Stability against breakup of a biexciton with hole masses 3 and 1 and electron masses 3 and 1

Four point charges move in continuous three-dimensional space, with H = Σ pᵢ²/2mᵢ + Σᵢ<ⱼ qᵢqⱼ/rᵢⱼ and ħ = 1. Particles 1 to 4 have charges +1, −1, +1, −1 and masses 3, 3, 1, 1. E is the bottom of the spectrum, at zero total momentum. Labels such as 12 name groups of particles. Is there a bound state, and by how much?

All bounds are rounded outwards (lower ones down, upper ones up). Percentages come from the printed numbers and, except the first trial function's, are rounded down.

By the HVZ theorem the continuum starts at the lowest breakup into two fragments. A trial energy proves binding only against lower bounds on those. A fragment with no attraction counts as 0, and a pair with attraction −g/r and ν = 1/mᵢ + 1/mⱼ has −g²/(2ν). Triples are bounded below by a verified local energy (Barta) or by their pairs. Upper bounds come from Gaussians or from their own breakups. Rounded outwards:
12: g = 1, ν = 2/3, energy −0.75
14, 23: g = 1, ν = 4/3, energy −0.375
34: g = 1, ν = 2, energy −0.25
123, 124: [−0.751300, −0.750000], not shown to be below its pair 12
134, 234: [−0.375825, −0.375000], not shown to be below its pair 14

The breakups, up to symmetry, are:
fragments | their charges | energy
12 + 34 | 0, 0 | −1
14 + 23 | 0, 0 | −0.75
123 + 4 | +1, −1 | [−0.751300, −0.750000]
134 + 2 | +1, −1 | [−0.375825, −0.375000]
13 + 24 | +2, −2 | 0
The lowest is 12 + 34.

A first trial function is exp(−Σ aᵢⱼrᵢⱼ²), with a₁₂ = 0.64, a₁₄ = a₂₃ = 0.0011, a₃₄ = 0.070 and the rest zero. Its kinetic energy is (3/2)Σaν ≈ (3/2)(0.64 × 2/3 + 2 × 0.0011 × 4/3 + 0.070 × 2) ≈ 0.854. Each ⟨1/r⟩ is √(8/(πΩ)), where Ω is the pair's resistance in a network of conductances aᵢⱼ: Ω₁₂ = 1.561, Ω₁₃ = Ω₂₄ = 458.5, Ω₁₄ = Ω₂₃ = 458.5, Ω₃₄ = 14.17. The potential energy is −1.277 + 2 × 0.07452 − 2 × 0.07452 − 0.4239 ≈ −1.701. The total, about −0.847, is 15% short of −1.000000.

Sums of such Gaussians, symmetrized and with every aᵢⱼ locally optimized as a random search adds terms, under a growing cap on their widths, give in ball arithmetic the upper bounds U. Margins are relative, and rounded down.
Gaussians | U | margin below −1.000000 | seconds
1 | −0.8456 | −15.5% | 0.06
3 | −0.9665 | −3.35% | 0.2
8 | −0.9958 | −0.420% | 0.7
20 | −0.999208 | −0.0792% | 1.4
60 | −0.999881 | −0.0119% | 3.9
200 | −0.999946 | −0.00540% | 14
With one Gaussian, this search didn't improve on the function above.

The best U stays 5.4×10⁻⁵ above the fragments' upper bound, with ⟨r₁₃⟩ = 120 in the last trial state. So no binding is found, though these bounds don't exclude it. A separate splitting of H into triples gives E ≥ −1.0528, so the binding energy is at most 0.0528.